Handy–Bessis bounds for the well 2x⁴ + 0.25x³ + 2x²

A particle on the whole line has H = p² + V, with V = 2x⁴ + 0.25x³ + 2x² and ħ = 2m = 1. Bound the lowest level, E₀.

Bounds, including derived ones, are rounded outwards (lower ones down, upper ones up). Widths come from the printed numbers.

The lowest state has no node, so μₜ = ∫xᵗψ dx are the moments of a positive measure. For a test function h, (H − E)h = R with
  R = −h″ + (2x⁴ + 0.25x³ + 2x² − E)h.
At E = E₀, ∫Rψ dx = 0. Taking h = xᵗ gives
  2μₜ₊₄ + 0.25μₜ₊₃ + 2μₜ₊₂ − Eμₜ − t(t − 1)μₜ₋₂ = 0
With μ₀ = 1, in terms of E, μ₁, μ₂ and μ₃,
  μ₄ = 0.5E − μ₂ − 0.125μ₃
  μ₅ = (−4E + 32Eμ₁ + 8μ₂ − 63μ₃)/64
  μ₆ = (512 − 252E − 32Eμ₁ + 504μ₂ + 256Eμ₂ + 127μ₃)/512
  μ₇ = (−512 + 508E + 12288μ₁ − 2016Eμ₁ − 1016μ₂ − 256Eμ₂ + 3905μ₃ + 2048Eμ₃)/4096

Their Hankel matrix must be positive. For instance,
  μ₂μ₄ − μ₃² = 0.5Eμ₂ − μ₂² − 0.125μ₂μ₃ − μ₃² ≥ 0
  μ₄μ₆ − μ₅² = (64E − 32E² + 4E²μ₁ − 128μ₂ + 128Eμ₂ + 32E²μ₂ − 16μ₃ + 8Eμ₃ − 32E²μ₁² − 8Eμ₁μ₂ + 127Eμ₁μ₃ − 128μ₂² − 64Eμ₂² − 16μ₂μ₃ − 8Eμ₂μ₃ − 128μ₃²)/128 ≥ 0
Where that fails, some h has R > 0, which the integral above forbids at E₀. At E = 1.3,
  h = x⁴ − 4x² + 6
  h″ = 12x² − 8
  R = 2x⁸ + 0.25x⁷ − 6x⁶ − x⁵ + 2.7x⁴ + 1.5x³ + 5.2x² + 0.2
R is positive, with minimum 0.20 at x = 0. As h > 0 too, the local energy E + R/h exceeds E, and E₀ > 1.3 (Barta).
At E = 1.97,
  h = x⁶ − 7x⁴ − 0.2x³ + 19.8x² + 0.4x − 20.15
  h″ = 30x⁴ − 84x² − 1.2x + 39.6
  R = 2x¹⁰ + 0.25x⁹ − 12x⁸ − 2.15x⁷ + 23.58x⁶ + 5.35x⁵ − 16.81x⁴ − 3.8435x³ + 4.694x² + 0.412x + 0.0955
R is positive, with minimum 0.087 at x ≈ −0.0422. Here h changes sign at x ≈ −1.46 and 1.47. Kept only where h < 0, so that hR < 0, the test function is a trial state of energy below E, so E₀ < 1.97.
The table has the best bounds found as more moments are used, each with an exactly checked h. Diagonalization guides the search for E. The interval's width is relative to the first excitation energy, E₁ − E₀ ≈ 4.26.

moments up to | matrix size | E₀ | width | seconds
x⁴ | 3 | ≥ −0.1 | — | 0.01
x⁶ | 4 | ≥ −0.1 | — | 0.01
x⁸ | 5 | ≥ 1.45 | — | 0.02
x¹⁰ | 6 | [1.45, 1.94] | 0.12 | 0.02
x¹² | 7 | [1.811, 1.94] | 0.030 | 0.03
x¹⁴ | 8 | [1.823, 1.894] | 0.017 | 0.04
x¹⁶ | 9 | [1.823, 1.862] | 0.0092 | 0.04
x²⁰ | 11 | [1.8484, 1.85116] | 6.5×10⁻⁴ | 0.06
x²⁴ | 13 | [1.85074, 1.85111] | 8.7×10⁻⁵ | 0.08
x²⁸ | 15 | [1.850866, 1.850913] | 1.1×10⁻⁵ | 0.1
x³² | 17 | [1.8508714, 1.8508741] | 6.3×10⁻⁷ | 0.1
x⁴⁰ | 21 | [1.85087290, 1.85087293] | 7.0×10⁻⁹ | 0.3

Any positive factor may multiply both the measure and the test function, which changes the recursion. With moments up to x¹², and factors scaled to the diagonalized state's size:

factor | E₀ | width
exp(−0.4x²) | [1.78, 1.869] | 0.021
exp(−x²) | [1.8477, 1.863] | 0.0036
exp(−3x²) | [−32.8, 2.02] | 8.2

With the factor exp(−x²),
  R = −h″ + 4xh′ + (2x⁴ + 0.25x³ − 2x² + 2 − E)h
  2μₜ₊₄ + 0.25μₜ₊₃ − 2μₜ₊₂ + [2(2t + 1) − E]μₜ − t(t − 1)μₜ₋₂ = 0
At E = 1.83,
  h = x⁶ + 0.3x⁵ − 8x⁴ − x³ + 5.4x² − 1.9x + 65
  h′ = 6x⁵ + 1.5x⁴ − 32x³ − 3x² + 10.8x − 1.9
  h″ = 30x⁴ + 6x³ − 96x² − 6x + 10.8
  R = 2x¹⁰ + 0.85x⁹ − 17.925x⁸ − 4.6x⁷ + 50.72x⁶ + 5.601x⁵ − 40.635x⁴ + 1.88x³ + 10.118x² − 1.923x + 0.25
R is positive, with minimum 0.16 at x ≈ 0.100. Also h > 0, so E₀ > 1.83.
At E = 1.89,
  h = x⁴ + 0.16x³ − 0.5x² + 0.26x − 8
  h′ = 4x³ + 0.48x² − x + 0.26
  h″ = 12x² + 0.96x − 1
  R = 2x⁸ + 0.57x⁷ − 2.96x⁶ + 0.075x⁵ + 1.175x⁴ − 0.5824x³ − 0.055x² + 0.1086x + 0.12
R is positive, with minimum 0.058 at x ≈ 0.794. Here h changes sign at x ≈ −1.83 and 1.69, so E₀ < 1.89.

moments up to | E₀ with this factor | width | seconds
x⁴ | ≥ 1.39 | — | 0.01
x⁶ | [1.62, 2.5] | 0.21 | 0.02
x⁸ | [1.62, 1.878] | 0.061 | 0.02
x¹⁰ | [1.836, 1.876] | 0.0094 | 0.02
x¹² | [1.8477, 1.863] | 0.0036 | 0.03
x¹⁴ | [1.8477, 1.85108] | 7.9×10⁻⁴ | 0.03
x¹⁶ | [1.85059, 1.85105] | 1.1×10⁻⁴ | 0.04
x²⁰ | [1.850838, 1.8508760] | 8.9×10⁻⁶ | 0.06
x²⁴ | [1.85087246, 1.8508753] | 6.7×10⁻⁷ | 0.07
x²⁸ | [1.85087285, 1.85087296] | 2.6×10⁻⁸ | 0.1

Together, these bounds put E₀ in [1.85087290, 1.85087293].

Perturbation theory about the oscillator 4x², whose lowest state is exp(−x²), multiplies that state by 1 + h₁ + h₂ + …, with
  h₁ = (−3x + 6x² − 2x³ − 12x⁴)/96
  h₂ = (2880x + 7695x² + 1680x³ + 5370x⁴ + 2112x⁵ + 1040x⁶ + 960x⁷ + 2880x⁸)/368640
Its partial sums, of the terms as rounded, compare with the best bounds on E₀ as follows.

order | energy term | sum | (sum − nearer bound)/(E₁ − E₀)
0 and 1 | 1.875 | 1.8750 | 0.0057
2 | −171/4096 ≈ −0.0417 | 1.8333 | −0.0041
3 | 1251/32768 ≈ 0.0382 | 1.8715 | 0.0048
4 | ≈ −0.0521 | 1.8194 | −0.0074
5 | ≈ 0.0913 | 1.9107 | 0.014
6 | ≈ −0.1949 | 1.7158 | −0.032

Let E* be the lowest level for V = 2x⁴ + 0.125x³ + 2x². With test functions exp(−x²) h,
  R = −h″ + 4xh′ + (2x⁴ + 0.125x³ − 2x² + 2 − E)h
  2μₜ₊₄ + 0.125μₜ₊₃ − 2μₜ₊₂ + [2(2t + 1) − E]μₜ − t(t − 1)μₜ₋₂ = 0
  μ₄ = (−16 + 8E + 16μ₂ − μ₃)/16
  μ₅ = (16 − 8E − 768μ₁ + 128Eμ₁ − 16μ₂ + 257μ₃)/256
  μ₆ = (−16 + 2056E + 768μ₁ − 128Eμ₁ − 16368μ₂ + 2048Eμ₂ − 513μ₃)/4096
At E = 1.5,
  h = x² + 10
  h′ = 2x
  h″ = 2
  R = 2x⁶ + 0.125x⁵ + 18x⁴ + 1.25x³ − 11.5x² + 3
R is positive, with minimum 0.99 at x ≈ −0.577. Also h > 0, so E* > 1.5.
At E = 1.89,
  h = x⁴ + 0.1x³ − 0.5x² + 0.1x − 8.4
  h′ = 4x³ + 0.3x² − x + 0.1
  h″ = 12x² + 0.6x − 1
  R = 2x⁸ + 0.325x⁷ − 2.9875x⁶ − 0.0625x⁵ + 0.3225x⁴ − 0.039x³ + 0.745x² − 0.189x + 0.076
R is positive, with minimum 0.064 at x ≈ 0.127. Here h changes sign at x ≈ −1.81 and 1.74, so E* < 1.89.
Moments up to x²⁸ put E* in [1.85210623, 1.85210634], and E* − E₀ in [0.00123330, 0.00123344].